Flux 0 or π in the spinless t–V model on a chain with four-rings and five sites per cell

Spinless fermions move on an infinite one-dimensional lattice with sites A, B, C, D and E in each cell. Each cell's bonds, with the far end's cell offset in brackets, are of four types:
  α: A–B, A–E
  β: B–C, C–E
  γ: C–D
  δ: C–C(1)
Coordination numbers are 2 for A, B and E, 5 for C, and 1 for D.

  H = Σ_bonds [−t T_ij + V n_i n_j],

with T_ij = c†_i c_j + h.c. and n_i = c†_i c_i. Here t = 1 and V = 4. In a second model t has the opposite sign on C–D and C–E, in every cell. Which has the lower ground-state energy per site e, at n = 1/10, 1/5, 2/5, 3/5 and 4/5 fermions per site?

Bounds are rounded outwards (lower ones down, upper ones up), and a tiny safety margin can shift even round values. Gaps come from the printed numbers.

Only the product of signs around a ring matters. The mean diagonal element of the k-th power of the matrix −t_ij sums closed walks of k steps. For k = 2 to 6 it is 2.4, 0, 14.4, 0 and 105.6 in the first model, and 2.4, 0, 11.2, 0 and 72 in the second, so rings of four sites tell them apart.

Lower bounds come from Anderson's argument. In a symmetry-averaged state equivalent terms have equal means, so one cell of H − μ Σ n_i has the same mean as any cluster operator h with the same total coefficient for each type of term. That mean is at least the lowest level of h over all particle numbers. The equivalent sites are B ~ E. In the second model the symmetries may change signs of c, so within a type a hopping on a reversed bond counts with a minus sign. The coefficients are optimized on the sites A0 B0 C0 D0 E0 C1, and then on C0 D0 A1 B1 C1 D1 E1 A2 B2 C2 D2 E2 C3, in 2 s a point. Sites are named by position, so B1 is site B of cell 1. Upper bounds are from matrix-product states of bond dimension up to 56. The gap between the two is given relative to the energy that the upper bound gains over uncorrelated sites, filled at random.

For the first model at n = 2/5, with sites numbered from 1 as listed, the coefficients on six sites, at μ = 1.1, round to
  h = −2(T_12 + T_15)/2 − 2(T_23 + T_35)/2 − T_34 − T_36 + 8(n_1 n_2 + n_1 n_5)/2 + 8(n_2 n_3 + n_3 n_5)/2 + 4 n_3 n_4 + 4 n_3 n_6 − 1.1 n_1 − 2.2(n_2 + n_5)/2 − 0.73 n_3 − 0.37 n_6 − 1.1 n_4.
With 0, 1, 2, … fermions the lowest levels are about 0.00, −3.23, −4.435, −4.432, −4.428, 2.83, 18.50. The proved minimum gives e ≥ [−4.4349 + 1.1 × 2]/5 ≥ −0.4470. A separate certificate, not shown, has less rounded coefficients, and its own minimum over all particle numbers gives −0.4468.

For the second, the coefficients on six sites, at μ = 1.076, round to
  h = −T_12 − T_15 − T_23 + T_35 + T_34 − T_36 + 4 n_1 n_2 + 4 n_1 n_5 + 4 n_2 n_3 + 4 n_3 n_5 + 4 n_3 n_4 + 4 n_3 n_6 − 1.076 n_1 − 1.076 n_2 − 1.076 n_5 − 0.663 n_3 − 0.413 n_6 − 1.076 n_4.
The levels are about 0.00, −2.81, −4.432, −4.432, −4.432, 2.90, 18.62. The proved minimum gives e ≥ [−4.4323 + 1.076 × 2]/5 ≥ −0.4561.

The table's other lower bounds, including all those on 13 sites, come from separate certificates that are not shown. Unless stated otherwise, what follows uses the better lower bound in each row.
n | model | lower bound, 6 sites | lower bound, 13 sites | upper bound | uncorrelated sites | gap
1/10 | first | −0.3126 | −0.2700 | −0.2551 | 0.0480 | 4.9%
1/10 | second | −0.3001 | −0.2401 | −0.2222 | 0.0480 | 6.6%
1/5 | first | −0.4585 | −0.4174 | −0.4133 | 0.1920 | 0.68%
1/5 | second | −0.4242 | −0.3495 | −0.3406 | 0.1920 | 1.7%
2/5 | first | −0.4468 | −0.4182 | −0.4156 | 0.7680 | 0.22%
2/5 | second | −0.4561 | −0.4190 | −0.4149 | 0.7680 | 0.35%
3/5 | first | −0.1587 | −0.1573 | −0.1572 | 1.7280 | 0.0053%
3/5 | second | −0.1769 | −0.1744 | −0.1742 | 1.7280 | 0.011%
4/5 | first | 1.4725 | 1.4818 | 1.4828 | 3.0720 | 0.063%
4/5 | second | 1.4853 | 1.4902 | 1.4906 | 3.0720 | 0.025%

The second energy minus the first lies, at
  n = 1/10: between −0.2401 + 0.2551 = 0.015 and −0.2222 + 0.2700 = 0.0478, so the first model is lower.
  n = 1/5: between −0.3495 + 0.4133 = 0.0638 and −0.3406 + 0.4174 = 0.0768, so the first model is lower.
  n = 2/5: between −0.4190 + 0.4156 = −0.0034 and −0.4149 + 0.4182 = 0.0033, so these bounds do not decide. The trial energies differ by 0.0007.
  n = 3/5: between −0.1744 + 0.1572 = −0.0172 and −0.1742 + 0.1573 = −0.0169, so the second model is lower.
  n = 4/5: between 1.4902 − 1.4828 = 0.0074 and 1.4906 − 1.4818 = 0.0088, so the first model is lower.
The 6-site bounds already decide n = 3/5 and 4/5. By continuity the two energies cross between n = 1/5 and 3/5, and between n = 3/5 and 4/5.